Exactly solvable pieces for the spin-5/2 Heisenberg model on a partly triangle-decorated square-octagon lattice, J = (1, 3/4, 1/2)

Spins 5/2 sit on the infinite square-octagon lattice with an extra site joined to both ends of each bond of one kind. Its 2D cell has six sites (A1 to A4, B1, B2), and A4(−1,0) is A4 shifted by (−1,0) cells. Each cell's ten bonds form three symmetry classes:
class 1, J₁ = 1: A1–A3, A1–A4(−1,0), A2–A3(0,−1), A2–A4(−1,−1) (original bonds, making squares)
class 2, J₂ = 3/4: A1–A2, A3–A4 (original bonds, making dimers)
class 3, J₃ = 1/2: A1–B1, A2–B1, A3–B2, A4–B2 (making three-site paths)
H = Σ J Sᵢ·Sⱼ counts each bond once, with ħ = 1. Bound the ground-state energy per site, e.

Decimal bounds are rounded outwards (lower ones down, upper ones up). Gaps and percentages come from the printed numbers.

Let cₖ be the mean of ⟨S·S⟩ over class k. The classes have 2/3, 1/3 and 2/3 bonds per site, so e = (2/3)c₁ + (1/4)c₂ + (1/3)c₃. An operator inequality on a small piece, averaged over its symmetry copies, constrains c₁, c₂ and c₃ in any state. Minimizing e under such constraints gives a lower bound. A piece's sites are numbered as listed, and a sum of spins shares its letter with its quantum number.

Single bonds allow −35/4 ≤ c₁, c₂, c₃ ≤ 25/4, so e ≥ −175/16, with the optimum c = (−35/4, −35/4, −35/4).

Stars.
(a) On the three-arm star {A1, A3, B1, A4(−1,0)}, K = S₂+S₃+S₄ and T = S₁+K give S₁·K = (1/2)T(T+1) − (1/2)K(K+1) − 35/8, with minimum −85/4 at (K, T) = (15/2, 5) (next −75/4 at (13/2, 4), then −65/4 at (11/2, 3)). Its bonds 1–2, 1–4 (class 1) and 1–3 (class 3) give 2c₁ + c₃ ≥ −85/4, which the last optimum's −105/4 violates.
(b) On the four-arm star {A1, A2, A3, B1, A4(−1,0)}, K = S₂+S₃+S₄+S₅ and T = S₁+K give S₁·K = (1/2)T(T+1) − (1/2)K(K+1) − 35/8, with minimum −55/2 at (K, T) = (10, 15/2) (next −25 at (9, 13/2), then −45/2 at (8, 11/2)). Its bonds 1–3, 1–5 (class 1), 1–2 (class 2) and 1–4 (class 3) give 2c₁ + c₂ + c₃ ≥ −55/2, which the last optimum's −35 violates.
By (a) and (b), e = (1/12)(2c₁ + c₃) + (1/4)(2c₁ + c₂ + c₃) ≥ −85/48 − 55/8 = −415/48, now at c = (−55/8, −25/4, −15/2).

Simplices.
(c) On the triangle {A1, A2, B1}, T = S₁+S₂+S₃ gives S₁·S₂ + S₁·S₃ + S₂·S₃ = (1/2)T(T+1) − 105/8, with minimum −51/4 at T = 1/2 (next −45/4 at 3/2, then −35/4 at 5/2). Its bonds 1–2 (class 2) and 1–3, 2–3 (class 3) give c₂ + 2c₃ ≥ −51/4, which the last optimum's −85/4 violates.
The new optimum also rests on pieces of an earlier kind.
(d) On the two-arm star {A1, A3, A4(−1,0)}, K = S₂+S₃ and T = S₁+K give S₁·K = (1/2)T(T+1) − (1/2)K(K+1) − 35/8, with minimum −15 at (K, T) = (5, 5/2) (next −25/2 at (4, 3/2), then −23/2 at (5, 7/2)). Its two bonds of class 1 give 2c₁ ≥ −15, which the last optimum's −55/4 satisfies.
(e) The three-arm star {A1, A2, A3, A4(−1,0)} has the levels of (a). Its bonds 1–3, 1–4 (class 1) and 1–2 (class 2) give 2c₁ + c₂ ≥ −85/4, which the last optimum's −20 satisfies.
By (d), (e) and (c), e = (1/4)(2c₁) + (1/12)(2c₁ + c₂) + (1/6)(c₂ + 2c₃) ≥ −15/4 − 85/48 − 17/8 = −367/48, now at c = (−15/2, −25/4, −13/4).

Complete multipartite pieces gain nothing, as c = (−15/2, −25/4, −13/4) still satisfies the one inequality kept for these pieces: 4c₁ ≥ −30, from equal weights on the square {A1, A2(0,1), A3, A4(−1,0)} (opposite corners first).

Pieces with weighted inner bonds.
(f) On the 5-site piece {A1, A3, A4(−1,0), A2, B1}, K = S₄+S₅, L = S₂+S₃+K and T = S₁+L give 8S₁·L + 5S₄·S₅ = 4T(T+1) − 4L(L+1) + (5/2)K(K+1) − 315/4, with minimum −775/4 at (K, L, T) = (3, 8, 11/2) and (4, 9, 13/2) (next −755/4 at (2, 7, 9/2) and (5, 10, 15/2)). Its bonds 1–2, 1–3 (class 1), 1–4 (class 2) and 1–5, 4–5 (class 3), counted with their weights, give 16c₁ + 8c₂ + 13c₃ ≥ −775/4, which the last optimum's −849/4 violates.
By (d), (e) and (f), e = (1/12)(2c₁) + (7/156)(2c₁ + c₂) + (1/39)(16c₁ + 8c₂ + 13c₃) ≥ −5/4 − 595/624 − 775/156 = −4475/624, now at c = (−15/2, −25/4, −95/52).

Trial states give upper bounds.
Point the spins in a plane, with A1 at 0°, A2 at 135°, A3 at 180°, A4 at 45°, B1 at 240°, B2 at 285°, and turn them by 225° and 225° per cell along the two axes. Then c₁ = (25/4)cos 180°, c₂ = (25/4)cos 135° and c₃ = (25/8)cos 105° + (25/8)cos 120°, so e ≤ −6.0619.
Put A2 and A3 down and A1, A4, B1 and B2 up, reversing with each step along the first or second axis. Then 4 of 4, 2 of 2 and 2 of 4 bonds are antiparallel, so c = (−25/4, −25/4, 0) and e ≤ −275/48 < −5.7291.
On each antiparallel bond, with i up and j down, now apply exp(−2iθ SˣᵢSʸⱼ), and write s = sin θ, u = cos θ. These gates commute, and a partner of spin S shortens a site's mean spin by u^(2S). Summing 2S over a site's partners gives m = 15 (A1, A4), 20 (A2, A3) and 5 (B1, B2). With g = uᵐ⁻¹, a gated bond's ⟨S·S⟩ is multiplied by gᵢgⱼ + s(gᵢ + gⱼ), and any other's by u^(2S) for each partner that its ends don't share:
  c₁ = −(25/16)u²⁸ − (25/8)u³³ − (25/16)u³⁸ − (25/4)su¹⁴ − (25/4)su¹⁹
  c₂ = −(25/4)u³³ − (25/4)su¹⁴ − (25/4)su¹⁹
  c₃ = (25/8)u¹⁰ − (25/8)u²³ − (25/8)su⁴ − (25/8)su¹⁹
At s = 0.06, c ≈ (−6.6171, −6.6170, −0.2962) and e ≤ −6.1643.
Or isolate the square {A1, A2(0,1), A3, A4(−1,0)}, repeated in every cell, and leave the other two spins unpolarized. Rotation-averaged ground states make all other bonds vanish. On {A1, A2(0,1), A3, A4(−1,0)}, K = S₁+S₂, L = S₃+S₄ and T = K+L give K·L = (1/2)T(T+1) − (1/2)L(L+1) − (1/2)K(K+1), with minimum −30 at (K, L, T) = (5, 5, 0). So e ≤ (−30)/6 = −5.

Each row keeps the pieces above it, except in the last column. Gaps run from the exact fractions above to the −6.1643 of the gated state, relative to its magnitude.
pieces added | inequalities kept for these pieces (the strongest for each left side) | e ≥ | gap | e ≥ from these and single bonds
single bonds | 6 | −10.9375 | 77% | −10.9375
stars | 9 | −8.6459 | 40% | −8.6459
simplices | 1 | −7.6459 | 24% | −8.6875
complete multipartite pieces | 1 | −7.6459 | 24% | −10.1042
pieces with weighted inner bonds | 38 | −7.1715 | 16% | −7.5741
The last column also rests on:
  5c₂ − 4c₃ ≥ −175/4, from weights 5 (2–3) and −2 (1–2, 1–3) on the triangle {B1, A1, A2}
  for simplices, e = (2/3)c₁ + (1/12)c₂ + (1/6)(c₂ + 2c₃) ≥ −35/6 − 35/48 − 17/8 = −139/16
  for complete multipartite pieces, e = (1/4)c₂ + (1/3)c₃ + (1/6)(4c₁) ≥ −35/16 − 35/12 − 5 = −485/48
  for pieces with weighted inner bonds, e = (22/97)c₁ + (7/1164)(5c₂ − 4c₃) + (8/291)(16c₁ + 8c₂ + 13c₃) ≥ −385/194 − 1225/4656 − 1550/291 = −11755/1552
Of the inequalities kept in all rows together, 41 aren't printed above, as no bound in the table needs them.

So −7.1715 ≤ e ≤ −6.1643. The gated state leaves slack 1.7658 in (d), 1.3988 in (e) and 31.0898 in (f). Multiplied by 1/12, 7/156 and 1/39, that is 15%, 6% and 79% of the gap of 1.0072. With e ≤ −6.1643, single bonds and the lettered inequalities force −7.500 ≤ c₁ ≤ −4.965; c₂ ≤ 3.677; −8.214 ≤ c₃ ≤ 1.195.

Varying J₃ alone also uses:
  c₂ + 4c₃ ≥ −95/4, from weights 2 (1–2, 1–3) and 1 (2–3) on the triangle {B1, A1, A2}
  8c₁ + 4c₂ + 9c₃ ≥ −435/4, from weights 5 (4–5) and 4 (1–2, 1–3, 1–4, 1–5) on the 5-site piece {A1, A3, A4(−1,0), A2, B1}
  12c₁ + 6c₂ + 11c₃ ≥ −595/4, from weights 6 (1–2, 1–3, 1–4, 1–5) and 5 (4–5) on the 5-site piece {A1, A3, A4(−1,0), A2, B1}
The bound is then a broken line:
J₃ | optimal c | e ≥
0 to 39/64 | (−15/2, −25/4, −95/52) | −105/16 − (95/78)J₃
39/64 to 11/16 | (−15/2, −19/4, −11/4) | −99/16 − (11/6)J₃
11/16 to 27/32 | (−15/2, 3/4, −23/4) | −77/16 − (23/6)J₃
27/32 to 31/32 | (−15/2, 15/8, −25/4) | −145/32 − (25/6)J₃
31/32 to 2 | (−325/44, 95/44, −285/44) | −2315/528 − (95/22)J₃